Binary alloy on the simple cubic lattice, with V₁, V₂ and Y

The infinite simple cubic lattice consists of the integer points (x, y, z), with metric R² = x² + y² + z². Each site has an occupation n = 0 or 1, and H = Σ V nᵢnⱼ + Σ Y nᵢnⱼnₖnₗ, counting each pair once, with couplings labelled by symmetry class. A solute atom has n = 1, and a host atom n = 0. Y acts on every image of the square (0,0,0), (1,0,0), (0,1,0), (1,1,0) (3 per site).

class | R² | example | pairs per site
1 | 1 | (0,0,0) to (1,0,0) | 3
2 | 2 | (0,0,0) to (1,1,0) | 6

Bound the least energy per site E₀ at each concentration θ from 0 to 1, for (V₁, V₂, Y) = (12, 7, −3), (6, 1, 2), (5, 1, −2), (6, 3, −2), (−10, 7, 2), (−3, 3, −1), (3, 1, −1) and (10, −3, 2).

With spatial averages θ = ⟨n⟩, P = ⟨nᵢnⱼ⟩ and U = ⟨nᵢnⱼnₖnₗ⟩, the energy per site is E = 3V₁P₁ + 6V₂P₂ + 3YU. An inequality that holds in every state of a small cluster can be averaged over all the cluster's symmetry images. That makes it a linear constraint on these moments in any configuration, periodic or not. Below, a, b, c, … are the values on a cluster's sites, in order, and brackets give the classes of their pairs. Coexisting domains of two structures attain the chord between their points (θ, E). Kanamori's method proves a chord to be E₀ by writing E minus the chord as a sum of nonnegative terms.

For (12, 7, −3), E = 36P₁ + 42P₂ − 9U. A search of periodic cells suggests these structures, with moments (θ, P₁, P₂, U):
I: the pure host; (0, 0, 0, 0); E = 0
II: solute atoms only at (0,0,0), with periods (1,1,1), (1,−1,1), (−1,1,1) (4-site cell, space group Im-3m); (1/4, 0, 0, 0); E = 0
III: solute atoms only where y + z ≡ 0 mod 2 (2-site cell, space group P4/mmm); (1/2, 1/6, 1/6, 0); E = 13
IV: host atoms only at (0,0,0), with periods (1,1,1), (1,−1,1), (−1,1,1) (4-site cell, space group Im-3m); (3/4, 1/2, 1/2, 0); E = 39
V: the pure solute; (1, 1, 1, 1); E = 69

On the square a (0,0,0), b (1,0,0), c (0,1,0), d (1,1,0) [ad, bc in class 2; abcd in U], ⟨bc(1−d) + abd(1−c) + ad(1−b) + bcd(1−a)⟩ = 2P₂ − 2U, so L₁ = P₂ − U ≥ 0.
Chord I–II is exact, as E = 9L₁ + 36P₁ + 33P₂ ≥ 0.
On the regular tetrahedron a (0,0,0), b (1,1,0), c (1,0,1), d (0,1,1) [all pairs in class 2], the integer N = a+b+c+d has ⟨N⟩ = 4θ and ⟨N²⟩ = 4θ + 12P₂, so (N−1)(N−2) ≥ 0 gives L₂ = 1 − 4θ + 6P₂ ≥ 0.
On the square a (0,0,0), b (1,0,0), c (0,1,0), d (1,1,0), add these lines, whose means follow the arrows:
  −(a + b + c + d) → −4θ
  ab + ac + bd + cd → 4P₁
  ad + bc → 2P₂
  −3abcd → −3U
Over 2⁴ states the least sum is −1, so L₃ = 1 − 4θ + 4P₁ + 2P₂ − 3U ≥ 0.
Chord II–III is exact, as E − (52θ − 13) = 4L₂ + 9L₃ + 18U ≥ 0.
On the sites of L₂, N = a+b+c+d has ⟨N⟩ = 4θ and ⟨N²⟩ = 4θ + 12P₂, so (N−2)(N−3) ≥ 0 gives L₄ = 3 − 8θ + 6P₂ ≥ 0.
On the square a (0,0,0), b (1,0,0), c (0,1,0), d (1,1,0) [ab, ac, bd, cd in class 1; ad, bc in 2; abcd in U], L₅ = ⟨a(1−b)(1−c)(1−d) + (1−a)(1−c)(1−d) + (1−a)(1−b)(1−d) + (1−a)(1−b)(1−c)⟩ = 3 − 8θ + 4P₁ + 2P₂ − U ≥ 0.
Chord III–IV is exact, as E − (104θ − 39) = 4L₄ + 9L₅ ≥ 0.
On (0,0,0), (1,1,0) [in class 2], L₆ = ⟨(1−a)(1−b)⟩ = 1 − 2θ + P₂ ≥ 0.
Chord IV–V is exact, as E − (120θ − 51) = 9L₅ + 24L₆ ≥ 0.

The formation energies E − 69θ are −69/4 (II), −43/2 (III) and −51/4 (IV). A linear program at fixed θ also bounds E₀, starting from the range that the one-site moment leaves each term alone (Fréchet's inequalities). The table gives its bound at the θ of II, III and IV as larger clusters are admitted, and the worst gap there, relative to the 95/16 by which III beats a random arrangement with the same θ, which has E = 303/16.

θ | 1/4 | 1/2 | 3/4 | gap
each term alone (Fréchet) | −9/4 | −9/2 | 129/4 | 295%
plus L on ≤ 4 sites | 0 | 13 | 39 | 0

For (6, 1, 2), E = 18P₁ + 6P₂ + 6U. The candidates are:
I: θ = 0, E = 0
II: θ = 1/4, E = 0
VI: solute atoms only where x + y + z ≡ 0 mod 2 (2-site cell, rock-salt order); (1/2, 0, 1/2, 0); E = 3
IV: θ = 3/4, E = 12
V: θ = 1, E = 30

Chord I–II is exact, as E = 18P₁ + 6P₂ + 6U ≥ 0.
Chord II–VI is exact, as E − (12θ − 3) = 3L₃ + 6P₁ + 15U ≥ 0.
On (0,0,0), (1,0,0) [in class 1], L₇ = ⟨(1−a)(1−b)⟩ = 1 − 2θ + P₁ ≥ 0.
Chord VI–IV is exact, as E − (36θ − 15) = 3L₅ + 6L₇ + 9U ≥ 0.
On the sites of L₃, add:
  2(a + b + c + d) → 8θ
  −(ab + ac + bd + cd) → −4P₁
  −4(ad + bc) → −8P₂
  4abcd → 4U
Over 2⁴ states the least sum is 0, so L₈ = 2θ − P₁ − 2P₂ + U ≥ 0.
Chord IV–V is exact, as E − (72θ − 42) = 18L₆ + 24L₇ + 6L₈ ≥ 0.
The formation energies E − 30θ are −15/2 (II), −12 (VI) and −21/2 (IV).

For (5, 1, −2), E = 15P₁ + 6P₂ − 6U. The candidates are:
I: θ = 0, E = 0
II: θ = 1/4, E = 0
VI: θ = 1/2, E = 3
V: θ = 1, E = 15

Chord I–II is exact, as E = 6L₁ + 15P₁ ≥ 0.
Chord II–VI is exact, as E − (12θ − 3) = 3L₃ + 3P₁ + 3U ≥ 0.
Chord VI–V is exact, as E − (24θ − 9) = (3/2)L₃ + (3/2)L₅ + 3L₇ ≥ 0.
The formation energies E − 15θ are −15/4 (II) and −9/2 (VI). At θ = 1/2 the linear program's bound, with Fréchet's inequalities always kept, drops from 3 to 15/8 without L₃. No other single L matters there.

For (6, 3, −2), E = 18P₁ + 18P₂ − 6U. The candidates are:
I: θ = 0, E = 0
II: θ = 1/4, E = 0
III: θ = 1/2, E = 6
VII: host atoms only at (0,0,0), with periods (1,0,0), (0,2,0), (0,0,2) (4-site cell, space group P4/mmm); (3/4, 7/12, 1/2, 1/3); E = 35/2
V: θ = 1, E = 30

Chord I–II is exact, as E = 6L₁ + 18P₁ + 12P₂ ≥ 0.
Chord II–III is exact, as E − (24θ − 6) = (3/2)L₂ + (9/2)L₃ + (15/2)U ≥ 0.
On a (0,0,0), b (1,0,0), c (0,1,0), d (1,1,0), e (0,0,1), f (1,0,1), g (0,1,1), add:
  −3(b + c + e) − 4(d + f + g) − 7a → −28θ
  2(ab + ac + ae) + bd + bf + cd + cg + ef + eg → 12P₁
  2(ad + af + ag) + bc + be + ce + df + dg + fg → 12P₂
  −2(abcd + abef + aceg) → −6U
Over 2⁷ states the least sum is −10, so L₉ = 5 − 14θ + 6P₁ + 6P₂ − 3U ≥ 0.
Chord III–VII is exact, as E − (46θ − 17) = L₄ + 3L₅ + L₉ ≥ 0.
Chord VII–V is exact, as E − (50θ − 20) = 3L₅ + 6L₆ + L₉ ≥ 0.
The formation energies E − 30θ are −15/2 (II), −9 (III) and −5 (VII).

For (−10, 7, 2), E = −30P₁ + 42P₂ + 6U. The candidates are:
I: θ = 0, E = 0
VIII: solute atoms only at (0,0,0), with periods (1,0,0), (0,2,0), (0,0,2) (4-site cell, space group P4/mmm); (1/4, 1/12, 0, 0); E = −5/2
IX: solute atoms only where z ≡ 0 mod 2 (2-site cell, space group P4/mmm); (1/2, 1/3, 1/6, 1/6); E = −2
VII: θ = 3/4, E = 11/2
V: θ = 1, E = 18

On the tetrahedron a (0,0,0), b (1,0,0), c (0,1,0), d (0,0,1) [ab, ac, ad in 1; bc, bd, cd in 2], N = b+c+d−a has ⟨N⟩ = 2θ and ⟨N²⟩ = 4θ − 6P₁ + 6P₂, so N(N−1) ≥ 0 gives L₁₀ = θ − 3P₁ + 3P₂ ≥ 0.
Chord I–VIII is exact, as E + 10θ = 10L₁₀ + 12P₂ + 6U ≥ 0.
On the sites of L₉, add:
  b + c + e → 3θ
  −(ab + ac + ae + bd + bf + cd + cg + ef + eg) → −9P₁
  ad + af + ag + df + dg + fg → 6P₂
  abcd + abef + aceg → 3U
Over 2⁷ states the least sum is 0, so L₁₁ = θ − 3P₁ + 2P₂ + U ≥ 0.
Chord VIII–IX is exact, as E − (2θ − 3) = 3L₂ + 4L₁₀ + 6L₁₁ ≥ 0.
On the sites of L₁₀, N = b+c+d−a has ⟨N⟩ = 2θ and ⟨N²⟩ = 4θ − 6P₁ + 6P₂, so (N−1)(N−2) ≥ 0 gives L₁₂ = 1 − θ − 3P₁ + 3P₂ ≥ 0.
On the sites of L₃, add:
  a + b + c + d → 4θ
  −2(ab + ac + bd + cd) → −8P₁
  ad + bc → 2P₂
  2abcd → 2U
Over 2⁴ states the least sum is 0, so L₁₃ = 2θ − 4P₁ + P₂ + U ≥ 0.
Chord IX–VII is exact, as E − (30θ − 17) = 5L₄ + 2L₁₂ + 6L₁₃ ≥ 0.
Chord VII–V is exact, as E − (50θ − 32) = 30L₆ + 2L₁₂ + 6L₁₃ ≥ 0.
The formation energies E − 18θ are −7 (VIII), −11 (IX) and −8 (VII).

For (−3, 3, −1), E = −9P₁ + 18P₂ − 3U. The candidates are:
I: θ = 0, E = 0
VIII: θ = 1/4, E = −3/4
IX: θ = 1/2, E = −1/2
V: θ = 1, E = 6

Chord I–VIII is exact, as E + 3θ = 3L₁ + 3L₁₀ + 6P₂ ≥ 0.
Chord VIII–IX is exact, as E − (θ − 1) = 3L₁ + L₂ + 3L₁₀ ≥ 0.
On the sites of L₉, add:
  −(b + c + e) − 6(d + f + g) − 7a → −28θ
  2(ab + ac + ae) → 6P₁
  3(ad + af + ag + df + dg + fg) + bc + be + ce → 21P₂
  −3(abcd + abef + aceg) → −9U
Over 2⁷ states the least sum is −10, so L₁₄ = 10 − 28θ + 6P₁ + 21P₂ − 9U ≥ 0.
Chord IX–V is exact, as E − (13θ − 7) = (11/3)L₁₂ + (1/3)L₁₄ ≥ 0.
The formation energies E − 6θ are −9/4 (VIII) and −7/2 (IX).

For (3, 1, −1), E = 9P₁ + 6P₂ − 3U. The candidates are:
I: θ = 0, E = 0
II: θ = 1/4, E = 0
III: θ = 1/2, E = 5/2
V: θ = 1, E = 12

Chord I–II is exact, as E = 3L₁ + 9P₁ + 3P₂ ≥ 0.
Chord II–III is exact, as E − (10θ − 5/2) = (1/4)L₂ + (9/4)L₃ + (15/4)U ≥ 0.
Chord III–V is exact, as E − (19θ − 7) = (3/2)L₅ + (1/2)L₉ ≥ 0.
The formation energies E − 12θ are −3 (II) and −7/2 (III).

For (10, −3, 2), E = 30P₁ − 18P₂ + 6U. The candidates are:
I: θ = 0, E = 0
VI: θ = 1/2, E = −9
V: θ = 1, E = 18

On the sites of L₆, L₁₅ = ⟨a(1−b)⟩ = θ − P₂ ≥ 0.
Chord I–VI is exact, as E + 18θ = 18L₁₅ + 30P₁ + 6U ≥ 0.
Chord VI–V is exact, as E − (54θ − 36) = 36L₇ + 6L₈ + 6L₁₅ ≥ 0.

The searches whose results were kept took 2 s.